A trapped atom with Weyl spin–orbit coupling

A spin-½ particle in three continuum dimensions has H = ½p² + ½r² + 1.5σ·p − 0.2σ·L, with Pauli matrices σ and ħ = m = 1. Enclose E, the lowest level of total angular momentum J = 1/2.

Bounds, including intermediate ones, are rounded outwards (lower ones down, upper ones up). Relative gaps and percentages come from the printed numbers.

The oscillator states (n, ℓ) in this sector have ℓ = 0 or 1, and energy 2n + ℓ + 3/2. On them σ·L = 0 and −2. The term in σ·p joins (n, 0) to (n, 1), with the squared element 2.25(n + 3/2), and (n, 1) to (n + 1, 0), with 2.25(n + 1). The sector is a chain with energies aᵢ and bonds bᵢ from i to i + 1:
i | n, ℓ | aᵢ | bᵢ²
0 | 0, 0 | 1.5 | 3.375
1 | 0, 1 | 2.9 | 2.25
2 | 1, 0 | 3.5 | 5.625
3 | 1, 1 | 4.9 | 4.5
4 | 2, 0 | 5.5 | 7.875
5 | 2, 1 | 6.9 | 6.75
6 | 3, 0 | 7.5 | 81/8
7 | 3, 1 | 8.9 | 9
8 | 4, 0 | 9.5 | 99/8
9 | 4, 1 | 10.9 | 11.25
10 | 5, 0 | 11.5 | 14.625
11 | 5, 1 | 12.9 | 13.5

Cutting the chain gives upper bounds. For lower bounds, Cauchy–Schwarz trades each bond b of the tail for shifts −w and −b²/w of its two sites. If the tail then stays above ε, there are at most as many levels below ε as negative pivots dᵢ = aᵢ − ε − bᵢ²/dᵢ₊₁.

Keep 5 sites, with w alternating between 1.4 and 1.2 from b₄ on. Site 5 becomes 6.9 − 1.2 − 7.875/1.4 ≥ 0.075, and site 6 becomes 7.5 − 1.4 − 6.75/1.2 ≥ 0.475. Every two sites these rise by 0.39 and 0.13. At ε = −0.150:
  d₄ = 5.65 − 1.4 ≈ 4.25
  d₃ = 5.05 − 4.5/4.25 ≈ 3.991176
  d₂ = 3.65 − 5.625/3.991176 ≈ 2.240641
  d₁ = 3.05 − 2.25/2.240641 ≈ 2.045823
  d₀ = 1.65 − 3.375/2.045823 ≈ 0.00030
With no negative pivots, E ≥ −0.150. The plain cut at ε = −0.136 has
  d₄ = 5.636
  d₃ = 5.036 − 4.5/5.636 ≈ 4.23756
  d₂ = 3.636 − 5.625/4.23756 ≈ 2.30859
  d₁ = 3.036 − 2.25/2.30859 ≈ 2.06138
  d₀ = 1.636 − 3.375/2.06138 ≈ −0.0013
With one negative pivot, E ≤ −0.136.

Keep 10 sites, with w alternating between 1.2 and 1.3 from b₉ on. Site 10 becomes 11.5 − 1.3 − 11.25/1.2 ≥ 0.8250000, and site 11 becomes 12.9 − 1.2 − 14.625/1.3 ≥ 0.4500000. Every two sites these rise by 0.13 and 0.27. At ε = −0.1487347:
  d₉ = 11.0487347 − 1.2 ≈ 9.84873
  d₈ = 9.6487347 − (99/8)/9.84873 ≈ 8.39223
  d₇ = 9.0487347 − 9/8.39223 ≈ 7.976314
  d₆ = 7.6487347 − (81/8)/7.976314 ≈ 6.3793514
  d₅ = 7.0487347 − 6.75/6.3793514 ≈ 5.9906334
  d₄ = 5.6487347 − 7.875/5.9906334 ≈ 4.33418255
  d₃ = 5.0487347 − 4.5/4.33418255 ≈ 4.01047663
  d₂ = 3.6487347 − 5.625/4.01047663 ≈ 2.24615827
  d₁ = 3.0487347 − 2.25/2.24615827 ≈ 2.047024344
  d₀ = 1.6487347 − 3.375/2.047024344 ≈ 0.000000033
With no negative pivots, E ≥ −0.1487347. The plain cut at ε = −0.1487334 has
  d₉ = 11.0487334
  d₈ = 9.6487334 − (99/8)/11.0487334 ≈ 8.5286955
  d₇ = 9.0487334 − 9/8.5286955 ≈ 7.99347237
  d₆ = 7.6487334 − (81/8)/7.99347237 ≈ 6.382074865
  d₅ = 7.0487334 − 6.75/6.382074865 ≈ 5.991083632
  d₄ = 5.6487334 − 7.875/5.991083632 ≈ 4.3342800417
  d₃ = 5.0487334 − 4.5/4.3342800417 ≈ 4.0104986859
  d₂ = 3.6487334 − 5.625/4.0104986859 ≈ 2.2461646821
  d₁ = 3.0487334 − 2.25/2.2461646821 ≈ 2.0470259037
  d₀ = 1.6487334 − 3.375/2.0470259037 ≈ −0.000000011
With one negative pivot, E ≤ −0.1487334.

In exact arithmetic, with gaps relative to the oscillator energy 1:
sites | first w | lower | upper | relative gap | seconds
1 | 1.8 | −0.4 | 1.6 | 2.0 | 0.03
2 | 1.2 | −0.24 | 0.24 | 0.48 | 0.04
3 | 1.5 | −0.17 | 0.01 | 0.18 | 0.04
4 | 1.2 | −0.159 | −0.106 | 0.053 | 0.03
5 | 1.4 | −0.150 | −0.136 | 0.014 | 0.03
6 | 1.2 | −0.1492 | −0.1463 | 0.0029 | 0.03
8 | 1.2 | −0.148745 | −0.148665 | 8.0e-5 | 0.04
10 | 1.2 | −0.1487347 | −0.1487334 | 1.3e-6 | 0.04
12 | 1.2 | −0.148734542 | −0.148734527 | 1.5e-8 | 0.04

The eigenstate's weights on sites 0 to 9 are about 0.4295, 0.3459, 0.1543, 0.0540, 0.0129, 0.0028, 4.7e-4, 7.5e-5, 9.5e-6 and 1.2e-6 (uncertified). Second-order perturbation theory from site 0 gives 1.5 − 3.375/1.4 ≈ −0.911, which is below the best lower bound by 76% of 1.

The lowest level at four values of J:
J | without σ·p | lower | upper
1/2 | 1.5 | −0.14874 | −0.14873
3/2 | 2.3 | 0.31134 | 0.31135
5/2 | 3.1 | 0.85383 | 0.85384
7/2 | 3.9 | 1.44547 | 1.44548
Of these, J = 1/2 is the lowest.